A Landau-level droplet of eight bosons at L = 21 with V₀, V₂ and V₄ repulsion: bounds from smaller clusters

Eight bosons in the plane are restricted to one Landau level, with orbitals of angular momentum 0, 1, 2, … and total angular momentum L = 21, which leaves 525 states. A pair of relative angular momentum m (even) has the energy V_m = 1 at m = 0, 0.5 at m = 2, 0.25 at m = 4 and 0 beyond. Bound the least interaction energy E.

Bounds are rounded outwards (lower ones down, upper ones up), the certificate's constant down, and the first term of each S(x) up. Gaps come from the printed numbers.

The energy is Σ V_m n_m, where n_m ≥ 0 is the mean number of pairs with that m, so conditions on the n_m bound it from below. The m of the 28 pairs sum to 8/2 times the part of L that isn't in the centre of mass, so Σ m n_m ≤ 8·21/2 = 84, a mean m ≤ 3. The optimum, on the convex hull of V_m, is n₂ = 21 and n₆ = 7, with V₂ = 0.5 and V₆ = 0, so E ≥ 21·0.5 + 7·0 → 10.50.

The guiding-centre structure factor at wave number √x is a mean square. Averaged over directions, that says S(x) = 4 exp(x/2) + Σ n_m L_m(x) ≥ 0, with Laguerre's L_m. With the first term rounded up, that optimum has S(1.2) ≈ 7.29 + 21·(−0.680) + 7·0.016 ≈ −6.9. Imposing it at 19 points up to x = 5 gives 11.37, at n₀ ≈ 3.51, n₂ ≈ 15.73 and n₆ ≈ 8.76 (rounded afterwards). The rounded certificate is V_m ≥ 0.8458 − 0.1344 m + 0.1542 L_m(1) for m = 0, 2, …, 20, so E ≥ 28·0.8458 − 0.1344·84 − 0.1542·6.6 ≥ 11.37.

Clusters give another bound. Let e_k(M) be the least energy of k particles with angular momentum M. Any k of the eight have the same energy per pair as the whole, and a mean internal M ≤ 21(k − 1)/7, so the lower convex hull of e_k over all M ≤ 21 bounds that energy. Only M near the mean are listed, but the hull also takes in the others, bounded by diagonalization or by the hull for k − 1.
k = 3, mean M ≤ 6: for M = 1 to 11, e₃ ≥ 3, 2.25, 1.875, 1.7812, 1.5468, 1.125, 1.1249, 0.8437, 0.5856, 0.5856, 0.5833. The hull rests on M = 6, so E ≥ (28/3)·1.125 ≥ 10.50.
k = 4, mean M ≤ 9: for M = 4 to 14, e₄ ≥ 4, 3.9999, 3.3454, 3.0937, 2.683, 2.4776, 2.3307, 2.0061, 1.669, 1.669, 1.4866. The hull rests on M = 8 and 12, so E ≥ (28/6)·[(3/4)·2.683 + (1/4)·1.669] ≥ 11.33.
k = 5, mean M ≤ 12: for M = 7 to 17, e₅ ≥ 6.1992, 5.6017, 5.2526, 4.8575, 4.608, 4.1431, 3.9906, 3.6121, 3.2369, 3.2259, 3.0476. The hull rests on M = 12, so E ≥ (28/10)·4.1431 ≥ 11.60.
k = 6, mean M ≤ 15: for M = 10 to 20, e₆ ≥ 8.4837, 8.1176, 7.5616, 7.3401, 6.781, 6.3152, 6.1342, 5.7239, 5.2382, 5.2382, 4.8687. The hull rests on M = 15, so E ≥ (28/15)·6.3152 ≥ 11.78.
k = 7, mean M ≤ 18: for M = 13 to 21, e₇ ≥ 11.594, 10.8831, 10.4035, 10.0242, 9.4981, 8.9408, 8.7783, 8.2436, 7.6981. The hull rests on M = 18, so E ≥ (28/21)·8.9408 ≥ 11.92.

From above, the best single configuration, in the orbitals 0¹ 3⁷ (exponents are occupations), has n₀, n₂, …, n₁₄ ≈ 8.31, 9.19, 3.94, 6.56, 0, 0, 0, 0 and, from all its unrounded n_m, E ≤ 13.90. Diagonalization gives 5.76, 10.54, 3.98, 7.41, 0.31, 0.01, 0.002, 5×10⁻⁵ and E ≤ 12.03.
bound | largest matrix | E ≥ | gap/12.03 | time
pairs | 1 | 10.50 | 13% | –
pairs and S(x) | 1 | 11.37 | 5.5% | 9 ms
k = 3 | 19 | 10.50 | 13% | 10 ms
k = 4 | 54 | 11.33 | 5.8% | 20 ms
k = 5 | 119 | 11.60 | 3.6% | 30 ms
k = 6 | 282 | 11.78 | 2.1% | 70 ms
k = 7 | 436 | 11.92 | 0.91% | 0.1 s

For L = 18 to 23, the best of these methods, rerun at each L, put E in [13.58, 13.65], [13.03, 13.29], [12.47, 12.65], [11.92, 12.03], [11.44, 11.83], [10.97, 11.25]. So it falls strictly on reaching L = 19, 20, 21, 22 and 23, where the lowest state can't be a centre-of-mass excitation.